A moment hierarchy for spins 3/2 on a truncated icosahedron

All 60 sites have spin s = 3/2. H = Σ J Sᵢ·Sⱼ over 90 bonds:
J = 1 on the path 1–2–…–60, 1–9, 1–16, 2–7, 3–18, 4–20, 5–23, 6–25, 8–27, 10–14, 11–28, 12–46, 13–43, 15–41, 17–40, 19–38, 21–36, 22–34, 24–32, 26–30, 29–47, 31–49, 33–50, 35–52, 37–54, 39–55, 42–56, 44–57, 45–60, 48–60, 51–59, 53–58
It has 1.3×10³⁶ states and 120 site symmetries. Enclose its ground-state energy E₀.

Bounds are rounded outwards (lower ones down, upper ones up), and μ is rounded up. Gaps and percentages come from the printed bounds.

Luttinger–Tisza. The matrix J has det(x − J) = (x + 2)⁴(x − 1)⁹(x − 3)(x² + x − 4)⁴(x² − x − 3)⁵(x² + x − 1)⁵(x² + 3x + 1)³(x⁴ − 3x³ − 2x² + 7x + 1)³. Its lowest eigenvalue is about −2.6180 (3-fold), so J + μ ⪰ 0 for μ = 2.619. Then H + ½Σ μSᵢ² is a sum of squares, and E₀ ≥ −½Σ μ s(s+1) = −½(60×2.619×3.75) ≥ −294.64. With s² instead, unentangled states have ⟨H⟩ ≥ −176.79.

Or split H into solvable pieces and their symmetry images, and add up the minima. S(A) sums the spins on the sites A:
  0.5 S₁·S(2,9,16) ≥ −0.5×(3/2)×(9/2 + 1) = −4.125 [60 images]
Pairs in several pieces get their full J: 2×0.5 = 1 on 1–2, 1–16 (and pairs equivalent by symmetry). So E₀ ≥ −60×4.125 = −247.5. Luttinger–Tisza's optimum would make 0.5 S₁·S(2,9,16) ≈ −4.91, below its minimum.

Matrix-product states of spin 1 keeping 10, 30, 100 and 300 multiplets (480 s) certify E₀ ≤ −185.87, −195.48, −201.37 and −204.60. From below, minimize ⟨H⟩ over moments that obey ⟨O†O⟩ ≥ 0 for O in a growing span of operators, and two commutator conditions that any ground state meets. Quadratics are Sᵢ·Sⱼ, Sᵢ×Sⱼ and the symmetric traceless tensors SᵢᵃSⱼᵇ (also with i = j). Gaps are relative to the best trial energy, −204.60:
  the identity and the 60 spins, which is Luttinger–Tisza with the best μ (23 moments, <0.1 s): E₀ ≥ −294.53, gap 44%
  + quadratics on the 90 bonds (230 moments, 0.4 s): E₀ ≥ −218.42, gap 6.8%
  + quadratics on 270 pairs within distance 2 (1126 moments, 7 s): E₀ ≥ −216.86, gap 6.0%
  + ⟨[H, Sᵢ·Sⱼ×Sₖ]⟩ = 0 on connected sites (1126 moments, 6 s): no gain at this precision
  + ⟨[O†, [H, O]]⟩ ≥ 0 on bonds (1126 moments, 7 s): no gain at this precision
  + Sᵢ(Sⱼ·Sₖ) and Sᵢ·Sⱼ×Sₖ on connected sites (4335 moments, 93 s): E₀ ≥ −213.48, gap 4.3%
So −3.558 ≤ E₀/60 ≤ −3.410. Entanglement gains at least −176.79 + 204.6 = 27.81, and the enclosure's width, 8.88, is 32% of that.

The quadratics gain 77.67 in reaching −216.86. That bound falls to −223.45 (8% of the gain lost) without Sᵢ·Sⱼ, falls to −270.18 (69% of the gain lost) without Sᵢ×Sⱼ and barely changes without the tensors.

Uncertified mean ⟨Sᵢ·Sⱼ⟩ in the last relaxation (trial state in brackets), for 870 of the 1770 pairs:
  distance 1: −2.20 (−2.12) on 60 pairs like 1–2, −2.71 (−2.58) on 30 pairs like 1–16
  distance 2: 1.63 (1.55) on 120 pairs like 1–3, 0.67 (0.63) on 60 pairs like 1–7
  distance 3: −0.96 (−0.85) on 60 pairs like 1–4, −0.60 (−0.55) on 120 pairs like 1–6, −1.57 (−1.48) on 60 pairs like 1–14
  distance 4: 0.89 (0.75) on 120 pairs like 1–5
  distance 5: −0.04 (−0.04) on 120 pairs like 1–21
  distance 6: 0.74 (0.52) on 120 pairs like 1–22
The pieces' gap of 21% arises as the trial state's unrounded correlations give 0.5 S₁·S(2,9,16) ≈ −3.41 against −4.125.

With ⟨H⟩ at most the trial energy, quadratics and commutators certify that in any ground state ⟨Sᵢ·Sⱼ⟩, averaged over the 60 pairs like 1–2, is in [−2.45, −1.85], out of [−3.75, 2.25]. Likewise S(S+1) ≤ 308.6, so the total spin is at most 17.